Temple and Schur bounds for Mn₄ as a butterfly

Sites 1, 2 are Mn³⁺ (s = 2); sites 3, 4 are Mn⁴⁺ (s = 3/2). H = Σ J Sᵢ·Sⱼ over 5 bonds (model values, cm⁻¹):
J = 24 on 1–4
J = 22 on 2–4
J = 20 on 1–3, 2–3
J = 6 on 1–2
Bound E(S), the lowest energy of total spin S, and find the ground state's spin.

Bounds are rounded outwards (lower ones down, upper ones up), and the squared elements w and the terms of Schur's sum are rounded up. Errors and differences come from the printed numbers.

With S(…) summing spins, H is H₀ = 6 S₁·S₂ + 20 S(1,2)·S(3,4) plus V = 4 S₁·S₄ + 2 S₂·S₄. If S(1,2) and S(3,4) have spins a and b, H₀ has Kambe's levels ε = −7 a(a+1) − 10 b(b+1) + 10 S(S+1) − 36. Piece by piece,
  2 S₄·S(1,2) ≥ −2×(3/2)×(4 + 1) = −15
  2 S₁·S₄ ≥ −2×(3/2)×(2 + 1) = −9
Pairs in several pieces get their full J: 2×2 = 4 on 1–4. So V ≥ −15 − 9 = −24.

By Weyl, a sector's nth level is at least its nth ε − 24; ρ is this bound for n = 2. Its first Kambe state has ⟨H⟩ = η ≥ E, where each bond of V adds J × projection factors × the dot product of the groups it joins. V's squared elements w to other states follow from 6j symbols, and only nonzero ones are listed. Temple gives E ≥ η − Σw/(ρ − η) if η < ρ. The Schur complement gives E ≥ L if L < ρ and Σ w/(ε − 24 − L) ≤ η − L.

S = 1, 10 multiplets: (a, b) = (4, 3) at ε = −276, (3, 3) at −220, (2, 3) at −178, (3, 2) at −160, …
  η = −276 + 4×(1/2)×(1/2)×(−15) + 2×(1/2)×(1/2)×(−15) = −298.5, and ρ = −244.
  To (3, 3) at −220: w = (4 − 2)²×27/112 < 0.9643
  To (3, 2) at −160: w = (4 − 2)²×27/28 < 3.858
  Temple: E ≥ −298.5 − 4.8223/54.5 ≥ −298.5885.
  Schur: L = −298.5514 works, as 0.9643/54.5514 + 3.858/114.5514 ≤ 0.01768 + 0.03368 = 0.05136 ≤ 0.0514.

S = 0, 4 multiplets: (a, b) = (3, 3) at ε = −240, (2, 2) at −138, (1, 1) at −70, (0, 0) at −36.
  η = −240 + 4×(1/2)×(1/2)×(−12) + 2×(1/2)×(1/2)×(−12) = −258, and ρ = −162.
  To (2, 2) at −138: w = (4 − 2)²×9/5 = 7.2
  Temple: E ≥ −258 − 7.2/96 ≥ −258.0750.
  Schur: L = −258.075 works, as 7.2/96.075 ≤ 0.07495 ≤ 0.075.

S = 2, 13 multiplets: (a, b) = (4, 3) at ε = −236, (3, 3) at −180, (4, 2) at −176, (2, 3) at −138, …
  η = −236 + 4×(1/2)×(1/2)×(−13) + 2×(1/2)×(1/2)×(−13) = −255.5, and ρ = −204.
  To (3, 3) at −180: w = (4 − 2)²×75/112 < 2.679
  To (4, 2) at −176: w = (4 + 2)²×5/8 = 22.5
  To (3, 2) at −120: w = (4 − 2)²×45/56 < 3.215
  Temple: E ≥ −255.5 − 28.394/51.5 ≥ −256.0514.
  Schur: L = −255.9822 works, as 2.679/51.9822 + 22.5/55.9822 + 3.215/111.9822 ≤ 0.05154 + 0.40192 + 0.02871 = 0.48217 ≤ 0.4822.

Diagonalization certifies −298.544634 ≤ E(1) ≤ −298.544633. Errors from that upper end, relative to η − E ≈ −298.5 + 298.544633 = 0.044633, with Schur and Ritz keeping the lowest Kambe states exactly:
  Weyl: ≥ −300 (3261%)
  Temple: ≥ −298.5885 (98.3%)
  1 state: ≥ −298.5514 (15%), ≤ −298.5 (100%)
  2 states: ≥ −298.5477 (6.9%), ≤ −298.5155 (65%)
  3 states: ≥ −298.5477 (6.9%), ≤ −298.5155 (65%)
  5 states: ≥ −298.544636 (<0.01%), ≤ −298.544622 (0.025%)
Second-order perturbation theory, −298.5 − 0.9643/56 − 3.858/116 ≈ −298.5505, is too low by 13% of η − E.

For other spins Weyl gives E(3) ≥ −200 from (4, 3), E(4) ≥ −120 from (4, 3), E(5) ≥ −20 from (4, 3), and no less for the rest. So S = 1 is lowest, by between −258.075 + 298.544633 = 40.469633 and −258 + 298.544634 = 40.544634 cm⁻¹.